Relaxation rate of a birth–death process with stimulated and spontaneous emission

A count n = 0, 1, 2, … rises by one at rate b(n) = 12n/(n + 1) + (n + 1) (saturating self-activation + stimulated and spontaneous emission) and falls by one at rate d(n) = 0.02n(n − 1)(n − 2) + 12 min(n, 3) (three-body loss + service). Bound the generator's gap Δ, with no cut-off on n.

Bounds are rounded outwards (lower ones down, upper ones up), and the constant B in Hardy's inequality is rounded up. Percentages come from the printed bounds.

For any observable f, the differences f(n+1) − f(n) decay under a tridiagonal matrix whose row n is −d(n), a(n) = b(n) + d(n+1), −b(n+1). Constants drop out, so its lowest level is Δ. A positive trial vector with successive ratios v(n) gives Chen's Barta-type bound Δ ≥ inf κ(n), κ = a(n) − d(n)/v(n−1) − b(n+1)v(n).
With v = 1, κ = (3n⁴ + 6n³ − 53n² − 156n − 700)/[50(n + 1)(n + 2)] for n ≥ 3, and runs 5, 9, 10.12, −1.24, −0.68, −3/35, …. Its least value is at n = 3, and gives no bound.
With v = 9/7, κ = (14n⁵ + 189n⁴ − 592n³ + 6561n² + 37028n − 8100)/[3150(n + 1)(n + 2)] for n ≥ 3, and runs 19/7, 179/21, 11.74, 2.615, 2.855, 3.242, …. Its least value is at n = 3, so Δ ≥ 2.61.

From π(n+1)/π(n) = b(n)/d(n+1), the equilibrium π runs 0.889, 0.074, 0.025, 0.0075, 0.0027, …, with median 0. Hardy's inequality gives Δ ≥ 1/(4B), where B is the largest product of a tail's probability and the resistance Σ1/(πb) between it and the median. From the unrounded π, the largest is 0.111 × 1.12 for n ≥ 1. So Δ ≥ 1/(4 × 0.125) ≥ 2.00.

To force κ ≥ x, take p(n) = b(n+1)v(n) from the pivots p(n) = a(n) − x − b(n)d(n)/p(n−1):
n | b | d | a | p at x = 5.5, rounded down | at 5.7, up
0 | 1 | 0 | 13 | 7.5 | 7.3
1 | 8 | 12 | 32 | 13.7 | 13.2
2 | 11 | 24 | 47.12 | 22.3 | 21.5
3 | 13 | 36.12 | 49.48 | 22.9 | 22
4 | 14.6 | 36.48 | 51.8 | 23 | 21.9
5 | 16 | 37.2 | 54.4 | 23 | 21.6
6 | 121/7 | 38.4 | 2012/35 | 23.1 | 21.1
7 | 18.5 | 40.2 | 61.22 | 23.5 | 20.3
8 | 59/3 | 42.72 | 4931/75 | 24.4 | 18.7
9 | 20.8 | 46.08 | 71.2 | 26.4 | 14.3
10 | 241/11 | 50.4 | 4274/55 | – | −5.2
As p(9) ≥ (6/5)b(10), continue with v = 6/5. Then κ(10 + j) − 5.5 ≥ (j⁵ + 68j⁴ + 1691j³ + 18742j² + 87138j + 103320)/[300(j + 11)(j + 12)] ≥ 0, so Δ ≥ 5.5. The pivot −5.2 shows that a finite block has a level at or below 5.7, so Δ ≤ 5.7.

The same two tests, with x optimized:
pivots kept | tail v | Δ ≥ | Δ ≤ | width over the best upper bound | seconds
3 | 3/2 | 3.47 | 7.59 | 74% | 0.09
5 | 13/9 | 3.67 | 6.61 | 53% | 0.1
8 | 5/4 | 5.45 | 5.96 | 9.1% | 0.1
10 | 11/10 | 5.564 | 5.73 | 3.0% | 0.1
13 | 1 | 5.5898 | 5.604 | 0.25% | 0.1
15 | 1 | 5.59108 | 5.5926 | 0.027% | 0.1
18 | 1 | 5.59126 | 5.59129 | <0.001% | 0.1

So 5.59126 ≤ Δ ≤ 5.59129, a width of under 0.001% of the upper bound. Hardy reaches 36% of that bound, and v = 9/7 reaches 47%. The test function n has ⟨b⟩/Var n ≈ 1.92/0.317, about 1.08 times that bound (uncertified).